Raising a 2-RDM bound without knowing the answer: 8 electrons in 6 orbitals of the azide ion

The azide ion (N₃⁻, SMILES [N-]=[N+]=[N-], with its heavy atoms numbered from the left). It lies along z. Bond lengths in Å: N1–N2, N2–N3 1.16. We keep 8 electrons in 6 localized RHF/6-31G orbitals, and freeze the other 14. Filled in the mean field: 1 = sp(N1), 2 = πx(N1–N2), 3 = πy(N1–N2), 4 = πx(N2–N3). Empty: 5 = πx*(N1–N2–N3), 6 = πy*(N1–N2–N3).

H = Σ h_pq E_pq + ½ Σ (pq|rs)(E_pq E_rs − δ_qr E_ps), where E_pq = a_p†a_q + b_p†b_q, and a and b annihilate up and down electrons. Our bounds are for this finite model, defined by these rounded integrals, with h_pq = h_qp, (pq|rs) = (qp|rs) = (rs|pq) and all others zero. All energies are in millihartree.
h11 = −3592, h22 = −3362, h33 = −3370, h44 = −2542, h55 = −2711, h66 = −2774, h24 = −228, h25 = −269, h36 = −252, h45 = 437
(11|11) = 735, (11|22) = 520, (11|33) = 520, (11|44) = 243, (11|55) = 406, (11|66) = 406, (22|22) = 538, (22|33) = 495, (22|44) = 335, (22|55) = 468, (22|66) = 440, (33|33) = 538, (33|44) = 323, (33|55) = 440, (33|66) = 468, (44|44) = 538, (44|55) = 468, (44|66) = 440, (55|55) = 522, (55|66) = 486, (66|66) = 522
(12|12) = 66, (13|13) = 66, (14|14) = 5, (15|15) = 42, (16|16) = 42, (23|23) = 22, (24|24) = 37, (25|25) = 132, (26|26) = 12, (34|34) = 4, (35|35) = 12, (36|36) = 132, (45|45) = 132, (46|46) = 12, (56|56) = 18
(11|24) = −25, (11|25) = 159, (11|36) = 159, (11|45) = −91, (22|24) = 22, (22|25) = 62, (22|36) = 51, (22|45) = −102, (33|24) = 21, (33|25) = 51, (33|36) = 62, (33|45) = −90, (44|24) = 22, (44|25) = −102, (44|36) = −90, (44|45) = 62, (55|24) = 34, (55|25) = −38, (55|36) = −33, (55|45) = −38, (66|24) = 31, (66|25) = −33, (66|36) = −38, (66|45) = −33
(12|14) = −17, (12|15) = 51, (13|16) = 51, (14|15) = −14, (23|26) = 5, (23|34) = 1, (23|35) = 5, (23|46) = −6, (23|56) = 14, (24|25) = −46, (24|36) = −36, (24|45) = −46, (25|36) = 109, (25|45) = −13, (26|34) = −5, (26|35) = 12, (26|46) = 1, (26|56) = −2, (34|35) = −5, (34|46) = −5, (34|56) = 2, (35|46) = 1, (35|56) = −2, (36|45) = −15, (46|56) = −2

We want a good lower bound on the energy E of the lowest singlet, and will compare with a trial state only at the end. The variational 2-RDM (two-electron reduced density matrix) lower bound, or bootstrap, is a semidefinite program. Its unknowns are the one- and two-body moments (expectation values), and it minimizes ⟨H⟩ under conditions that the true state meets. The moments that it finds, the minimizer, need not be those of any state. They can be taken real, and averaged over spin rotations and the changes of orbitals' signs that leave H unchanged. We start with the sum rules ⟨N⟩ = 8, ⟨E_pq N⟩ = 8⟨E_pq⟩ and ⟨S²⟩ = 0, and with ⟨O†O⟩ ≥ 0 for every O that removes two electrons (the P condition), adds two (Q) or moves one (G). At each step we try further conditions, going on to larger ones, up to a limit, if none gains much. We shortlist them by their results, and from that list keep the cheapest that gains at least two thirds as much as the best.

For orbital 1, say, α1 = a1†a1, β1 = b1†b1, α1′ = 1 − α1, n1 = E11, m1 = 2 − n1, S1 is its spin, and z1, s1 and d1 project on zero, single and double occupation. Numbers are computed in floating point unless they are called proved. Proved bounds are rounded outwards. Unproved energies and gains can be off by 1 in their last digit, as we round them so that they add up. Working uses the printed numbers, an expectation value given without working uses the unrounded moments, and a 0 may be a small number rounded.

Step 1. P, Q and G give −14123.348. We show a few of the moments, rounded, in units of 10⁻⁴.
moment | meaning | minimizer
n5 | electrons in πx*(N1–N2–N3) | 939
n6 | electrons in πy*(N1–N2–N3) | 622
m3 | holes in πy(N1–N2) | 563
m2n5 | holes in πx(N1–N2) times electrons in πx*(N1–N2–N3) | 918
m3n6 | holes in πy(N1–N2) times electrons in πy*(N1–N2–N3) | 917
m4n5 | holes in πx(N2–N3) times electrons in πx*(N1–N2–N3) | 829
S3·S6 | spin correlation of πy(N1–N2) and πy*(N1–N2–N3) | −156
S2·S5 | spin correlation of πx(N1–N2) and πx*(N1–N2–N3) | −124
S2·S3 | spin correlation of πx(N1–N2) and πy(N1–N2) | −76
E52E63 | electrons from πx(N1–N2) to πx*(N1–N2–N3) and from πy(N1–N2) to πy*(N1–N2–N3) | −2686
E54² | a pair from πx(N2–N3) to πx*(N1–N2–N3) | −2593
E63² | a pair from πy(N1–N2) to πy*(N1–N2–N3) | −2429

Erdahl's T1 condition is ⟨O†O + OO†⟩ ≥ 0 for any sum O of products of three annihilators. The three-body terms cancel. T2 is like T1, but for products of a creator followed by two annihilators. The negative eigenvalues of the whole T1 matrix, over spin orbitals, add up to −349 in those units, with most weight on products of the orbitals 456 (18%), 255 (11%), 245 (10%) and 356 (9%). Those of T2 add up to −3601, led by 4†25 (5%), 5†46 (4%), 5†56 (4%) and 5†35 (3%).

To find the numbered tests, we scan thousands of simple inequalities at the minimizer, and pick a few that it breaks, favouring short ones with a large estimated gain.

(1) The spin of πy(N1–N2) can couple to πx*(N1–N2–N3) only while that holds one electron, and S3·S5 is −¾ in a singlet and ¼ in a triplet. So S3·S5 ≤ ¼ s5.
⟨¼ s5 − S3·S5⟩ = ¼(204) − 68 = −17, which is impossible.

(2) This tests the spins and occupations of πy(N1–N2), πx*(N1–N2–N3) and πy*(N1–N2–N3) with the T2 operators u = a5†a3a6, v = b5†b3a6 and w = b6†b2a6, writing (u,v) for ⟨u†v + vu†⟩.
(u,u) = ⟨α3α5′α6 + α3′α5α6′⟩ = ⟨½ n6 + ¼ m3n5 − ¼ m3n6 − ¼ n5n6 − ⅓ S3·S5 + ⅓ S3·S6 − ⅓ S5·S6⟩ = ½(622) + ¼(367) − ¼(917) − ¼(473) − ⅓(68) + ⅓(−156) − ⅓(−75) ≈ 5.6
(v,v) = ⟨β3β5′α6 + β3′β5α6′⟩ = ⟨½ n6 + ¼ m3n5 − ¼ m3n6 − ¼ n5n6 − ⅓ S3·S5 − ⅓ S3·S6 + ⅓ S5·S6⟩ = ½(622) + ¼(367) − ¼(917) − ¼(473) − ⅓(68) − ⅓(−156) + ⅓(−75) ≈ 60
(w,w) = ⟨β2α6β6′ + β2′α6′β6⟩ = ⟨½ n6 − d6 − ⅔ S2·S6⟩ = ½(622) − 200 − ⅔(50) ≈ 78
(u,v) = ⟨a3†b5†b3a5⟩ = ⟨−⅔ S3·S5⟩ = −⅔(68) ≈ −45
(u,w) = ⟨a3†b6†b2a5⟩ = ⟨⅙ E32E65 + ⅓ E62E35⟩ = ⅙(−34) + ⅓(−31) = −16
(v,w) = ⟨−b3†b6†b5b2⟩ = ⟨−⅙ E32E65 + ⅙ E62E35⟩ = −⅙(−34) + ⅙(−31) = 0.5
For O = 4u + 2v + w, (O,O) = 16(5.6) + 4(60) + 78 + 16(−45) + 8(−16) + 4(0.5) ≈ −438, which is impossible.

T2′ extends T2 by letting each of its two squares add its own single annihilators, on any of the same orbitals, to O. Braces limit O to some orbitals. Three sets in braces give the orbitals for each of O's three factors. Doublet or quartet limits O to that spin. We can ask that a few orbitals have a positive reduced density matrix, with only the electron numbers and spins that the other orbitals can complete. Its higher moments are new unknowns, shared with any other condition on those orbitals.
A condition's cost is its number of Lagrange multipliers: one for an equation or inequality, and r(r + 1)/2 for each spin block with r rows, which makes 2034 for P, Q and G. Its least eigenvalue is that of its matrix at the current minimizer, in the moments' units, with a row for each distinct product of operators. Its gain is the rise in the bound when we add it and solve again. A density matrix has a row for each allowed state. Higher moments are chosen to make the least eigenvalue as large as possible, even where kept conditions share them.
To search for good orbitals for a type of condition, we estimate the gains of many choices, solve with up to three of the most promising, and list the best. Other candidates may just take the orbitals of a numbered test. In all we solve with 16 conditions, and list 8.
condition | cost | least eigenvalue | gain
(1) alone | 1 | – | 0.037
density matrix of {3,5} | 15 | −8.5 | 0.037
T1 on {2,4,5} | 37 | −15 | 0.029
quartet T2 on {2,4,5} | 45 | −15 | 0.304
T2 on {5,6}†{6}{2,3} | 46 | −25 | 0.287
T1 on {3,6}{4,6}{5,6} | 76 | −8.2 | 0.019
density matrix of {2,4,5} | 91 | −2.6 | 0.495
T2′ on {4,5}†{2,4}{2,5} | 231 | −15 | 0.326
We keep the density matrix of {2,4,5}, and the bound rises to −14122.853.

Step 2. From here on we mostly pick moments that have changed a lot, or that a test below depends on.
moment | meaning | last minimizer | minimizer
m2m4 | holes in πx(N1–N2) times holes in πx(N2–N3) | 100 | 46
m2n5 | holes in πx(N1–N2) times electrons in πx*(N1–N2–N3) | 918 | 860
S2·S3 | spin correlation of πx(N1–N2) and πy(N1–N2) | −76 | −52
S3·S6 | spin correlation of πy(N1–N2) and πy*(N1–N2–N3) | −156 | −168
E23E65 | electrons from πy(N1–N2) to πx(N1–N2) and from πx*(N1–N2–N3) to πy*(N1–N2–N3) | −539 | −500

The negative eigenvalues of T1 add up to −220, led by 456 (22%), 356 (21%), 355 (9%) and 366 (7%). Those of T2 add up to −2795, led by 5†56 (4%), 5†35 (4%), 5†46 (4%) and 4†46 (3%).

(3) This tests the amplitude for moving two electrons from πy(N1–N2) and πx*(N1–N2–N3) to πx(N1–N2) and πy*(N1–N2–N3) with the T2 operators u = b5†a5a6, v = b2†a3a5 and w = b4†a4a6.
(u,u) = ⟨α5β5′α6 + α5′β5α6′⟩ = ⟨½ n5 − d5 + ⅔ S5·S6⟩ = ½(948) − 367 + ⅔(−72) = 59
(v,v) = ⟨β2′α3α5 + β2α3′α5′⟩ = ⟨½ m3 − ¼ m2m3 + ¼ m2n5 − ¼ m3n5 + ⅓ S2·S3 + ⅓ S2·S5 + ⅓ S3·S5⟩ = ½(555) − ¼(238) + ¼(860) − ¼(388) + ⅓(−52) + ⅓(−136) + ⅓(67) ≈ 296
(w,w) = ⟨α4β4′α6 + α4′β4α6′⟩ = ⟨½ m4 − z4 + ⅔ S4·S6⟩ = ½(429) − 182 + ⅔(20) ≈ 46
(u,v) = ⟨a6†b2†b5a3⟩ = ⟨⅙ E23E65 + ⅓ E63E25⟩ = ⅙(−500) + ⅓(710) ≈ 153
(u,w) = ⟨−a4†b5†b4a5⟩ = ⟨⅔ S4·S5⟩ = ⅔(−20) ≈ −13.3
(v,w) = 0
For O = 2u − v + w, (O,O) = 4(59) + 296 + 46 − 4(153) + 4(−13.3) − 2(0) ≈ −87, which is impossible.

(4) W = S3·S6 − S3·S5 vanishes unless πy(N1–N2) has an unpaired electron. If only orbital 6 has one too, W ≥ −¾, and if only 5 has, W ≥ −¼. If both have, W is 0 in the quartet and ±½√3 in the doublets. So, rounding down, W ≥ −⅞ s3.
⟨⅞ s3 + S3·S6 − S3·S5⟩ = ⅞(234) + (−168) − 67 ≈ −30, which is impossible.

We solve with 17 conditions, and list 9.
condition | cost | least eigenvalue | gain
(4) alone | 1 | – | 0.066
(3) with any coefficients | 6 | −18 | 0.274
T1 on {3,5,6} | 37 | −13 | 0.040
T1 on {6}{3,6}{2,4,5} | 51 | −27 | 0.170
density matrix of {3,5,6} | 91 | −3.7 | 0.469
T2′ on {4,5}†{2,4}{2,5} | 231 | 0.63 | 0.000
quartet T2 on {2,3,5,6} | 300 | −33 | 0.548
T2′ on {2,5}†{3,6}{4,5} | 387 | −27 | 0.410
density matrix of {3,4,5,6} | 507 | −4.2 | 1.422
The last addition has cut the gain of T2′ on {4,5}†{2,4}{2,5} from 0.326 to 0.000. We keep the density matrix of {3,4,5,6}, and the bound rises to −14121.431.

Step 3.
moment | meaning | last minimizer | minimizer
m1 | holes in sp(N1) | 25 | 24
m4n6 | holes in πx(N2–N3) times electrons in πy*(N1–N2–N3) | 194 | 58
S3·S5 | spin correlation of πy(N1–N2) and πx*(N1–N2–N3) | 67 | 32
E41E12 | electrons from sp(N1) to πx(N2–N3) and from πx(N1–N2) to sp(N1) | −1 | −4
E62E53 | electrons from πx(N1–N2) to πy*(N1–N2–N3) and from πy(N1–N2) to πx*(N1–N2–N3) | 734 | 910

The negative eigenvalues of T1 add up to −42, led by 255 (18%), 366 (17%), 256 (16%) and 455 (12%). Those of T2 add up to −592, led by 2†16 (4%), 2†26 (4%), 2†25 (4%) and 2†45 (4%).

(5) This tests the amplitude for moving an electron from πx(N1–N2) to πx(N2–N3) with the T2 operators u = b1†a1b2 and v = b1†a1b4.
(u,u) = ⟨α1β1′β2 + α1′β1β2′⟩ = ⟨½ m1 − z1 − ⅔ S1·S2⟩ = ½(24) − 12 − ⅔(1) ≈ −0.7, which is already impossible
(v,v) = ⟨α1β1′β4 + α1′β1β4′⟩ = ⟨½ m1 − z1 − ⅔ S1·S4⟩ = ½(24) − 12 − ⅔(0) = 0
(u,v) = ⟨−b4†b2α1′ + b4†b2β1′⟩ = ⟨−⅙ E42m1 + ⅓ E41E12⟩ = −⅙(−3) + ⅓(−4) ≈ −0.8
For O = 2u + v, (O,O) = 4(−0.7) + 0 + 4(−0.8) = −6, which is impossible.

(6) An odd number of electrons in πx(N1–N2) leaves a net spin. With Y = m2 − 1 and T = 2 S1 − S2, Y + 2Tz is odd, so its square is at least 1, and averaging over rotations gives 3Y² + 4T² ≥ 3.
⟨Y²⟩ = ⟨1 − m2 + 2 z2⟩ = 10000 − 515 + 2(129) = 9743
⟨T²⟩ = ⟨3 s1 + ¾ s2 − 4 S1·S2⟩ = 3(0) + ¾(257) − 4(1) ≈ 189
⟨3Y² + 4T² − 3⟩ = 3(9743) + 4(189) − 30000 = −15, which is impossible.

We solve with 22 conditions, and list 12. From a long list like this one we also drop some at random, but never the best of all.
condition | cost | least eigenvalue | gain
(6) alone | 1 | – | 0.010
(5) with any coefficients | 3 | −1.1 | 0.015
(5) for every choice of orbitals | 120 | – | 0.018
quartet T2 on {2,3,5,6} | 300 | −2.4 | 0.010
quartet T2 on {1,2,4,5} | 300 | −1.9 | 0.018
density matrix of {1,2,4,5} | 507 | −0.27 | 0.068
T1 on {2,3,4,5,6} | 875 | −3.6 | 0.018
T2′ on {2,3,5,6}†{5,6}{4,5,6} | 981 | −7.1 | 0.219
T2 on {2,4,5}†{3,4,6}{2,3,5,6} | 2208 | −6.7 | 0.244
all of T1 | 2695 | −9.7 | 0.089
T2 on {2,3,4,5}†{2,3,5,6}{2,3,4,5,6} | 5476 | −9.6 | 0.410
T2′ on {2,3,5,6}†{2,3,5,6}{3,4,5,6} | 6073 | −16 | 0.988
We keep T2′ on {2,3,5,6}†{2,3,5,6}{3,4,5,6}, and the bound rises to −14120.443.

Step 4.
moment | meaning | last minimizer | minimizer
m2 | holes in πx(N1–N2) | 515 | 494
S2·S3 | spin correlation of πx(N1–N2) and πy(N1–N2) | −44 | −37
S3·S6 | spin correlation of πy(N1–N2) and πy*(N1–N2–N3) | −188 | −172
E54 | an electron from πx(N2–N3) to πx*(N1–N2–N3) | −340 | −348
E63E25 | electrons from πy(N1–N2) to πy*(N1–N2–N3) and from πx*(N1–N2–N3) to πx(N1–N2) | 689 | 646

The negative eigenvalues of T1 add up to −32, led by 366 (26%), 255 (18%), 256 (14%) and 266 (11%). Those of T2 add up to −139, led by 3†36 (5%), 2†35 (4%), 6†36 (4%) and 3†25 (4%).

The stability condition is ⟨[O†, [H, O]]⟩ ≥ 0 for every combination O of the E_pq, which keeps N and S and so can't lower the energy.
We solve with 13 conditions, and list 8.
condition | cost | least eigenvalue | gain
density matrix of {1,3,4,6} | 507 | −0.08 | 0.073
stability condition | 666 | – | 0.000
T1 on {2,3,4,5,6} | 875 | −1.6 | 0.002
quartet T2 on {2,3,4,5,6} | 1275 | −2.9 | 0.032
quartet T2 on {2,3,4,5}†{1,3,4,5,6}{2,3,4,5,6} | 1830 | −2.1 | 0.022
all of T1 | 2695 | −8.7 | 0.057
quartet T2 | 4095 | −2.9 | 0.032
T2 on {2,3,4,5}†{2,3,5,6}{2,3,4,5,6} | 5476 | −2.1 | 0.023
We keep the density matrix of {1,3,4,6}, and the bound rises to −14120.370.

We stop here, as the conditions' gains have become small next to their total so far.

How much is still missing? The bound has risen by 2.978, while the sum of T2's negative eigenvalues, in units of 10⁻⁴, has gone from −3601 to −122. But that sum can't see what T2 itself misses, so a small one doesn't mean a small gap. To know, we need an upper bound.
A configuration lists the number of electrons in each orbital. The upper bound comes from a trial state, here the lowest singlet eigenvector, at −14119.508. Its main configurations, with their weights rounded down, are 222200 93.0%, 211211 2.0%, 222020 1.6%, 220202 1.0%, 202220 1.0%, 212120 0.33%. So the gap was 3.840 and is now 0.862, with 78% of it closed.

These four additions cost 7178. Leaving out each addition in turn would lose 0.069, 0.307, 1.006 and 0.073. For comparison, P, Q and G would leave 2.765 with all of T1 at a cost of 2695, or 0.392 with all of T2′ at a cost of 30201.

For the conditions that we kept, the Lagrange multipliers write H as a constant plus terms with nonnegative expectation values (a sum-of-squares certificate, too long to print). Rounding them and the trial state, checking in exact arithmetic and rounding the result outwards proves −14120.371 ≤ E ≤ −14119.507.
Evaluating the certificate in the trial state shows where the remaining gap is, rounded so as to add up: 0.027 in P, 0.075 in Q, 0.411 in G, 0.007 in the density matrix of {2,4,5}, 0.043 in the density matrix of {3,4,5,6}, 0.284 in T2′ on {2,3,5,6}†{2,3,5,6}{3,4,5,6} and 0.015 in the density matrix of {1,3,4,6}.